Casimir bounds for spins 1 and 5/2 on a 12-site fragment of the honeycomb lattice

Sites 1, 2, 3, 4, 7, 9, 10, 12 have spin s = 5/2; sites 5, 6, 8, 11 have spin s = 1. H = Σ J Sᵢ·Sⱼ over 13 bonds:
J = 2 on 2–4, 5–6, 8–11
J = 1 on 1–3, 2–3, 3–5, 4–7, 5–8, 6–9, 7–8, 7–10, 9–12, 11–12
Bound E₀, the lowest of its 1.4×10⁸ energies, by splitting H into solvable pieces.

Bounds, including those in the coupled state's steps, are rounded outwards (lower ones down, upper ones up). Gaps, the slack and its shares come from the printed numbers.

If H is a sum of pieces, E₀ is at least the sum of their lowest eigenvalues. S(A) sums the spins on the sites A, so S(A)² = Σ s(s+1) + 2Σ Sᵢ·Sⱼ. Two such spins of sizes a and b, coupled to c (written a ⊗ b → c), have S(A)·S(B) = [c(c+1) − a(a+1) − b(b+1)]/2. Images are under (1 10)(2 4)(3 7)(5 8)(6 11)(9 12).

Minimizing each bond, E₀ ≥ −5×(5/2)×(5/2 + 1) − 2×(5/2)×(5/2 + 1) − 4×1×(5/2 + 1) − 2×2×1×(1 + 1) − 1×(1 + 1) = −85.25. That would need S₃·S(1,2,5) = −2×8.75 − 3.5 = −21, below its minimum −17.5.

A star is a site with some of its neighbours. A linear program shares the couplings among stars:
  S₂·S(3,4) ≥ −(5/2)×(5 + 1) = −15; likewise S₄·S(2,7)
  S₅·S(3,6) ≥ −1×(7/2 + 1) = −4.5; likewise S₈·S(7,11)
  0.5 S₅·S(6,8) ≥ −0.5×1×(2 + 1) = −1.5; likewise S₈·S(5,11)
  0.5 S₆·S(5,9) ≥ −0.5×1×(7/2 + 1) = −2.25; likewise S₁₁·S(8,12)
  0.5 S₉·S(6,12) ≥ −0.5×(5/2)×(7/2 + 1) = −5.625; likewise S₁₂·S(9,11)
  S₁·S₃ ≥ −(5/2)×(5/2 + 1) = −8.75; likewise S₇·S₁₀
Pairs in several pieces get their full J: 2×1 = 2 on 2–4; 1 + 2×0.5 = 2 on 5–6; 2×0.5 = 1 on 5–8, 6–9, 9–12 (and pairs equivalent by symmetry). So E₀ ≥ −2×15 − 2×4.5 − 2×1.5 − 2×2.25 − 2×5.625 − 2×8.75 = −75.25.

Any state's mean energy bounds E₀ from above. A collinear state with 3, 4, 6, 8, 10, 12 down satisfies every bond and gives −12.5 − 5×6.25 − 4×2.5 − 2×2 − 1 = −58.75. In a coupled state Sᵢ acts as gᵢS(A) (projection theorem), with g = 1 at first. Joining A to B adds the energy K times the product S(A)·S(B), where K = Σ J gᵢgⱼ over the bonds between them:
  Align S(1,2) to 5: g = 1/2.
  Align S(4,8,10) to 6: g = 1/6 for s = 1 and 5/12 for s = 5/2.
  Align S(9,11) to 7/2: g = 2/7 for s = 1 and 5/7 for s = 5/2.
  S(9,11) with S₁₂, 7/2 ⊗ 5/2 → 1: product (2 − 15.75 − 8.75)/2 = −11.25, K = 1×(5/7) + 1×(2/7) = 1, energy −11.25; g scales by (15.75 − 11.25)/2 = 9/4 and −5/4.
  S₅ with S(9,11,12), 1 ⊗ 1 → 2: product (6 − 2 − 2)/2 = 1, K = 0, energy 0; g scales by 1/2 and 1/2.
  S(5,9,11,12) with S₆, 2 ⊗ 1 → 1: product (2 − 6 − 2)/2 = −3, K = 2×(1/2) + 1×(45/56) = 101/56, energy −303/56; g scales by (6 − 3)/2 = 3/2 and −1/2.
  S(1,2) with S(5,6,9,11,12), 5 ⊗ 1 → 6: product (42 − 30 − 2)/2 = 5, K = 0, energy 0; g scales by (30 + 5)/42 = 5/6 and 1/6.
  S(1,2,5,6,9,11,12) with S₃, 6 ⊗ 5/2 → 7/2: product (15.75 − 42 − 8.75)/2 = −17.5, K = 2×1×(5/12) + 1×(1/8) = 23/24, energy −805/48; g scales by (42 − 17.5)/15.75 = 14/9 and −5/9.
  S(1,2,3,5,6,9,11,12) with S₇, 7/2 ⊗ 5/2 → 6: product (42 − 15.75 − 8.75)/2 = 8.75, K = 0, energy 0; g scales by (15.75 + 8.75)/42 = 7/12 and 5/12.
  S(1,2,3,5,6,7,9,11,12) with S(4,8,10), 6 ⊗ 6 → 0: product (0 − 42 − 42)/2 = −42, K = 2×(245/648)×(5/12) + 1×(49/432)×(1/6) + 2×1×(5/12)×(5/12) + 1×(1/6)×(5/12) + 2×(7/96)×(1/6) = 3013/3888, energy < −32.5478.
So E₀ ≤ −11.25 − 303/56 − 805/48 − 32.5478 < −65.979, with S = 0.

method | certified E₀ | relative gap to −69.414
13 bonds | ≥ −85.250 | 23%
+ 22 stars | ≥ −75.250 | 8.4%
+ mixtures of S(A)², S(B)², S(A)·S(B) on pairs, ≤ 6 connected sites, stars or bicliques (0.3 s) | ≥ −75.250 | 8.4%
SDP, ⟨O†O⟩ ≥ 0 for O linear in the spins (36 moments, <0.1 s) | ≥ −87.984 | 27%
SDP, O quadratic (1167 moments, 1 s) | ≥ −69.695 | 0.40%
collinear | ≤ −58.750 | 15%
coupled | ≤ −65.979 | 4.9%
matrix-product state (80 multiplets kept, S = 0, 1 s) | ≤ −69.414 | 0

Uncertified ⟨Sᵢ·Sⱼ⟩, averaged over images, in the matrix-product state (coupled state in brackets): −7.71 (−7.29) on 1–3, −6.54 (−7.29) on 2–3, −7.77 (−6.62) on 2–4, −2.59 (−2.55) on 3–5, −1.35 (−1.01) on 5–6, −1.06 (−0.79) on 5–8, −2.88 (−2.81) on 6–9, −7.98 (−8.04) on 9–12. The last split's slack, −69.414 + 75.25 = 5.836, divides among its pieces by how far their means in that state (from unrounded correlations) exceed their minima:
piece | mean | minimum | share with images
S₁·S₃ | −7.71 | −8.75 | 36%
S₂·S(3,4) | −14.31 | −15 | 24%
S₅·S(3,6) | −3.94 | −4.5 | 19%
0.5 S₅·S(6,8) | −1.20 | −1.5 | 10%
0.5 S₉·S(6,12) | −5.43 | −5.625 | 7%
0.5 S₆·S(5,9) | −2.12 | −2.25 | 4%